Stretching zero-point energy of dichloroacetyl chloride

Consider the 6 bonds of dichloroacetyl chloride (SMILES O=C(Cl)C(Cl)Cl), with the dihedral H–C–C–O near 140°, leaving out all other motion: 1 is C–Cl (1.796 Å, a = 1.72 Å⁻¹); 2 is C–C (1.537 Å, a = 1.9 Å⁻¹); 3 is C–O (1.180 Å, a = 2.28 Å⁻¹); 4 is C–Cl (1.792 Å, a = 1.76 Å⁻¹); 5 is C–Cl (1.775 Å, a = 1.72 Å⁻¹); 6 is C–H (1.096 Å, a = 1.96 Å⁻¹). With Δrᵢ a bond's extension and aᵢ its Morse parameter, let xᵢ = aᵢΔrᵢ ∈ ℝ, pᵢ = −i∂/∂xᵢ and yᵢ = 1 − exp(−xᵢ). Wilson's kinetic matrix and B3LYP/def2-SVP force constants, rounded and without couplings under 0.4%, give symmetric matrices g and f. In cm⁻¹, H = p·gp + y·fy, with

p·gp = 5.58(p₁² + p₅²) + 10.1p₂² + 12.8p₃² + 5.84p₄² + 69.7p₆² − 2.8(p₁p₂ + p₁p₆) − 3.2p₁p₅ − 7.3p₂p₃ − 3.3(p₂p₄ + p₂p₅) − 3.6p₂p₆ − 6.1p₃p₄ − 3p₅p₆,
y·fy = 26300y₁² + 27600y₂² + 74900y₃² + 22000y₄² + 28500y₅² + 35800y₆² + 3800(y₁y₂ + y₂y₅) + 1100y₁y₄ + 8000y₁y₅ + 970y₁y₆ + 6700y₂y₃ + 4400y₂y₄ + 470y₂y₆ + 14000y₃y₄ + 380y₃y₅ + 330y₄y₅ + 850y₅y₆.

Bound its lowest eigenvalue E. All claims are about this model, not about experiment.

Bounds, including any figure marked "at least", are rounded outwards (lower ones down, upper ones up); within lower bounds, ε and d·η/2 are rounded up. The percentages below come from the printed numbers.

Uncoupled, each bond would be a Morse oscillator with energy √(gᵢᵢfᵢᵢ) − gᵢᵢ/4, in all 381.690 + 525.452 + 975.942 + 356.981 + 397.391 + 1562.214 = 4199.670. Since |2gᵢⱼpᵢpⱼ| ≤ ε(gᵢᵢpᵢ² + gⱼⱼpⱼ²) for ε = |gᵢⱼ|/√(gᵢᵢgⱼⱼ), and likewise for f, paying for the cross terms leaves the shares (0.455, −0.012, 0.325, 0.432, 0.416, 0.784) of the gᵢᵢ and (0.743, 0.689, 0.748, 0.707, 0.759, 0.962) of the fᵢᵢ. With a share that is negative, this way of separating the bonds gives no useful bound.

Completing a square with any vector field F(x) gives p·gp ≥ div F − F·g⁻¹F. Take F = N(y − η) for a matrix N with diagonal d, so that div F = Σdᵢ(1 − yᵢ), and put η = f⁻¹d/2. What remains is a quadratic form, and

E ≥ tr N − d·η/2 whenever f − Nᵀg⁻¹N ⪰ 0.

For N = diag(247.6, 244.9, 673.3, 214.2, 247.1, 1454.5) that matrix has the pivots 12900, 18200, 19000, 9640, 12000, 3.43, and E ≥ 3081.6 − 17.62. The choice N = √(gf) makes the matrix vanish. Its trace is half the sum of the harmonic frequencies 563.9, 678.9, 820.0, 1023.4, 1944.0, 3159.3, which before their rounding is at least 4094.71. It has d = (366.12, 491.50, 958.41, 319.17, 380.78, 1578.73) and η = (0.00518, 0.00696, 0.00564, 0.00459, 0.00510, 0.0219), whose unrounded values give d·η/2 ≤ 24.34.

From above, take the product of exp(−bᵢ(1 − mᵢ)xᵢ + bᵢyᵢ), with b = (68.65, 52.27, 76.5, 61.38, 71.47, 22.66) and means ⟨y⟩ = m = (0.00541, 0.00752, 0.00568, 0.00541, 0.00534, 0.0219). Its energy is 2088.30 (kinetic) + 2088.51 (variances) + 25.15 (m·fm). Ritz's method multiplies it by polynomials in y. Each distance below is to the best opposite bound, 4070.37 or 4070.82, relative to the anharmonic correction 24.34.

method | bound | distance | time
N diagonal | ≥ 3063.98 | 4140% | 30 ms
N on bonds that meet (24 entries) | ≥ 4045.8 | 103% | 40 ms
N full (36 entries) | ≥ 4070.37 | 1.8% | 20 ms
degree 0 (1 function) | ≤ 4202.0 | 541% | 40 ms
degree 2 (28 functions) | ≤ 4086.4 | 66% | 40 ms
degree 4 (210 functions) | ≤ 4072.9 | 10% | 60 ms
degree 6 (924 functions) | ≤ 4071.08 | 2.9% | 90 ms
degree 8 (3003 functions) | ≤ 4070.82 | 1.8% | 200 ms

So 4070.37 ≤ E ≤ 4070.82 for dichloroacetyl chloride, and the uncoupled value is too high by at least 120.

Forcing some entries of N to zero, and maximizing its trace again, shows what the 5 kinds of pair with the largest |NᵢⱼNⱼᵢ| are worth; the loss is the fall in the lower bound. Couplings are relative to the geometric mean of the diagonal, and the correlation of the y's is the Ritz state's.

pairs | bonds | in g | in f | correlation | loss
(2,3) | C–C, C–O | −0.321 | 0.074 | −0.186 | 190
(2,4) | C–C, C–Cl | −0.215 | 0.089 | −0.177 | 93
(2,5) | C–C, C–Cl | −0.220 | 0.068 | −0.149 | 73
(3,4) | C–O, C–Cl | −0.353 | 0.172 | −0.239 | 140
(1,2) | C–Cl, C–C | −0.186 | 0.071 | −0.133 | 56

For other masses, recalculate the full N, and the Ritz value at degree 8 with b and m adapted to the new g. A deuteron on bond 6 makes g₆₆ = 37.6 and 3655.27 ≤ E ≤ 3655.73.

Gaps and ratios use the printed bounds unless stated. Intermediate decimals and uncertified values are each rounded from full precision. The final lower bound is that of the full N, kept to eight decimals.